The lowest band of a two-dimensional electron in a stepped magnetic field

H = −∂²/∂x² + (−i∂/∂y − A(x))² + V(x) acts in the continuum plane. The field B = A′ is 1 for x < 0, 0 for 0 < x < 1.5, 2 for 1.5 < x < 2 and 1 for x > 2, and A(0) = 0. V is −0.5 for 0 < x < 1.5, and otherwise 0. Enclose E, the bottom of the spectrum.

Bounds are rounded outwards (lower ones down, upper ones up), and the least values of G and the parabolas' minima are rounded down. Gaps come from the printed numbers.

Here A = x, 0, 2x − 3 and x − 1 in turn. For ψ = e^(iky)f(x), the potential for f is (A − k)² + V, with lowest level E(k). The commutator of the two velocities gives H ≥ B + V ≥ −0.5. Keeping some kinetic energy, H ≥ −0.6975∂²/∂x² + 0.55B + V, a potential with steps 0.55, −0.5, 1.1 and 0.55 whose spectrum starts above 0.160.

From above, take f = 6 + x − x² on −2 < x < 3, and 0 elsewhere.
x | ∫f² | ∫f′² | ∫Af² | ∫A²f²
−2 to 0 | 496/15 | 62/3 | −292/15 | 1808/105
0 to 1.5 | 4329/80 | 3/2 | 0 | 0
1.5 to 2 | 2629/240 | 19/6 | 4793/960 | 5317/1680
2 to 3 | 181/30 | 49/3 | 153/20 | 348/35
The best k is ⟨A⟩ ≈ −0.0655, with energy 0.4000 + 0.2911 − 0.0043 − 0.2597 (the last from V), so E ≤ 0.428.

At k = 0, for any continuous F, expanding ∫(f′ + Ff)² ≥ 0 bounds E(k) by the least of G = F′ − F² + A² + V.
x | F | G | least
below −1 | −0.48 + 0.8x | 0.5696 + 0.768x + 0.36x² | 0.160
−1 to −0.75 | −0.48 + 0.8x | 0.5696 + 0.768x + 0.36x² | 0.161
−0.75 to −0.5 | −0.48 + 0.8x | 0.5696 + 0.768x + 0.36x² | 0.196
−0.5 to −0.25 | −0.52 + 0.72x | 0.4496 + 0.7488x + 0.4816x² | 0.195
−0.25 to 0 | −0.55 + 0.6x | 0.2975 + 0.66x + 0.64x² | 0.172
0 to 0.25 | −0.55 + x | 0.1975 + 1.1x − x² | 0.197
0.25 to 0.5 | −0.49 + 0.76x | 0.0199 + 0.7448x − 0.5776x² | 0.170
0.5 to 0.75 | −0.45 + 0.68x | −0.0225 + 0.612x − 0.4624x² | 0.167
0.75 to 1 | −0.48 + 0.72x | −0.0104 + 0.6912x − 0.5184x² | 0.162
1 to 1.25 | −0.64 + 0.88x | −0.0296 + 1.1264x − 0.7744x² | 0.168
1.25 to 1.5 | −1.14 + 1.28x | −0.5196 + 2.9184x − 1.6384x² | 0.171
1.5 to 1.75 | −0.66 + 0.96x | 9.5244 − 10.7328x + 3.0784x² | 0.169
1.75 to 2 | −0.66 + 0.96x | 9.5244 − 10.7328x + 3.0784x² | 0.169
above 2 | −0.54 + 0.9x | 1.6084 − 1.028x + 0.19x² | 0.217
So E(0) ≥ 0.160, against an uncertified estimate of 0.244.

Outside −2.5 ≤ k ≤ 3.5, |A − k| ≥ 2.5 for 0 ≤ x ≤ 2. Any zero of A − k then has 2.5 magnetic lengths of uniform field on each side. Cut out with Neumann ends, that oscillator starts above 0.98|B|, and the potential is higher everywhere else, so E(k) ≥ 0.98. In between, E(k) − k² is a minimum of functions linear in k, so it's concave and lies above its chords. Fine step potentials bound E(k) at each node:
k | E(k) ≥ | parabola below E back to the last node (rounded) | its minimum
−2.5 | 0.999 | – | –
−1.1 | 0.814 | k² + 3.4679k + 3.4186 | 0.412 at −1.73
−0.3 | 0.296 | k² + 0.7525k + 0.4318 | 0.290 at −0.38
0 | 0.243 | k² + 0.1233k + 0.2430 | 0.239 at −0.06
0.5 | 0.431 | k² − 0.1240k + 0.2430 | 0.239 at 0.06
1.6 | 1.050 | k² − 1.5373k + 0.9496 | 0.358 at 0.77
2.6 | 1.007 | k² − 4.2430k + 5.2788 | 0.778 at 2.12
3.5 | 1.000 | k² − 6.1078k + 10.1272 | 0.800 at 3.05
The weakest stretch, 0 to 0.5, gives E ≥ 0.239.

Finite elements at k = −0.024 give E ≤ 0.243561. Adding nodes where the bound is weakest, with each E(k) bounded to five places:
nodes | weakest k | lower | gap/max abs(B) | seconds
2 | 0.50 | −8.1 | 4.2 | 0.9
4 | −1.10 | −1.0 | 0.62 | 2
7 | −0.29 | 0.159 | 0.042 | 3
11 | −0.02 | 0.243481 | 4.0e-5 | 4
12 | −0.02 | 0.243521 | 2.0e-5 | 4
With 12 nodes, the parabolas stay above the unrounded upper bound outside [−0.06, 0], so any minimizing k lies there.

At k = −0.024, ⟨x⟩ ≈ 0.60, ⟨(A − k)²⟩ ≈ 0.155 and E″ ≈ 1.4, and the regions hold 0.2199, 0.6593, 0.0892 and 0.0316 of the state (uncertified). The band dips at least 0.756 below the bulk Landau level 1.